A particle in a polyiamond of 22 triangles

·· ·· ·· ▲A ▼B ▲C ▼D ··
▲E ▼F ▲G ▼H ▲I ▼J ▲K ▼L
▼M ▲N ▼O ▲P ▼Q ▲R ▼S ▲T
·· ·· ▲U ▼V ·· ·· ·· ··

These equilateral triangles of side 1 are joined along their common edges. Bound the lowest eigenvalue λ₁ of the continuum −∇² with hard walls. How fast do the bounds converge?

Bounds are rounded outwards (lower ones down, upper ones up), and the tabulated levels μ are rounded down. Gaps and errors come from the printed numbers.

The area is 11√3/2, so Faber–Krahn gives λ₁ ≥ 1.907. Along the three lattice directions, chord lengths ℓ are at most (4, 4, 3) in I, J, P and Q; (4, 3, 3) in G, H and O; (4, 3, 2) in C, F, K, N, R and S. Each chord costs at least π²/ℓ², |∇ψ|² is 2/3 of the three squared derivatives' sum, and no triangle, listed or not, has a smaller Σ1/ℓ² than the first, so λ₁ ≥ (2π²/3)(1/16 + 1/16 + 1/9) ≥ 1.553.

Crouzeix–Raviart functions are linear on each triangle and match only at edge midpoints. Their lowest level μ obeys μu = 16u − 4s, where s sums u over the other edges of an edge's two triangles. By Collatz–Wielandt, the largest s/u for any positive u on the 25 inner edges bounds μ from below:

edge | u | s | s/u ≤
AB | 26 | 54 + 34 = 88 | 3.385
AH | 54 | 26 + 73 + 88 = 187 | 3.463
BC | 34 | 26 + 28 + 63 = 117 | 3.442
CD | 28 | 34 + 63 = 97 | 3.465
CJ | 63 | 34 + 28 + 89 + 67 = 218 | 3.461
EF | 16 | 9 + 45 = 54 | 3.375
EM | 9 | 16 + 15 = 31 | 3.445
FG | 45 | 16 + 73 + 65 = 154 | 3.423
GH | 73 | 54 + 45 + 65 + 88 = 252 | 3.453
GO | 65 | 45 + 73 + 42 + 65 = 225 | 3.462
HI | 88 | 54 + 73 + 89 + 89 = 305 | 3.466
IJ | 89 | 63 + 88 + 89 + 67 = 307 | 3.450
IQ | 89 | 88 + 89 + 74 + 58 = 309 | 3.472
JK | 67 | 63 + 89 + 33 + 47 = 232 | 3.463
KL | 33 | 67 + 47 = 114 | 3.455
KS | 47 | 67 + 33 + 38 + 25 = 163 | 3.469
MN | 15 | 9 + 42 = 51 | 3.400
NO | 42 | 65 + 15 + 65 = 145 | 3.453
OP | 65 | 65 + 42 + 74 + 44 = 225 | 3.462
PQ | 74 | 89 + 65 + 44 + 58 = 256 | 3.460
PV | 44 | 65 + 74 + 13 = 152 | 3.455
QR | 58 | 89 + 74 + 38 = 201 | 3.466
RS | 38 | 47 + 58 + 25 = 130 | 3.422
ST | 25 | 47 + 38 = 85 | 3.400
UV | 13 | 44 | 3.385

So μ ≥ 16 − 4×309/89 = 188/89, from IQ. Liu's bound 1/λ₁ ≤ 1/μ + (0.1893h)² allows for what such functions miss on triangles of side h. With h = 1 it gives λ₁ ≥ 1.963. From above, take a continuous piecewise linear ψ with these values on the lattice with h = 1/2, where dots lie on the wall:

                 ·   ·   ·   ·   ·
               ·   7   7   4   ·
     ·   ·   ·  11  15  11   ·   ·   ·
   ·   4   8  14  19  18  11   4   ·
 ·   3   8  13  18  19  15   8   ·
   ·   4   7  11  13  11   8   3   ·
     ·   ·   ·   5   ·   ·   ·   ·   ·
           ·   1   ·
         ·   ·   ·

With Σψ² = 3470 and Σψψ′ = 8624 over neighbouring pairs, λ₁ ≤ 32(10410 − 8624)/(10410 + 8624) ≤ 3.003. On finer meshes, the same two methods give:

h | edges | μ | lower | upper | gap/upper | time
1/2 | 116 | 2.4958 | 2.4412 | 2.9958 | 19% | 10 ms
1/4 | 496 | 2.619687 | 2.6044 | 2.7938 | 6.8% | 30 ms
1/8 | 2048 | 2.66639 | 2.66241 | 2.73049 | 2.5% | 60 ms
1/16 | 8320 | 2.68425 | 2.68324 | 2.70881 | 0.94% | 0.6 s (also bounding λ₂ to λ₅)

Given λ₂ ≥ 5.17 from the last mesh, Lehmann–Goerisch with 2249 quartic functions narrows this to 2.69585 ≤ λ₁ ≤ 2.69597.

Against λ₁ ≈ 2.69591, halving h divides the lower bound's error by 2.78, 2.73 and 2.64 in turn, and the upper bound's by 3.06, 2.83 and 2.68. The widest corners are 300°, where ψ grows as r^(3/5), so the factor should tend to 2^(6/5) = 2.30 rather than 4.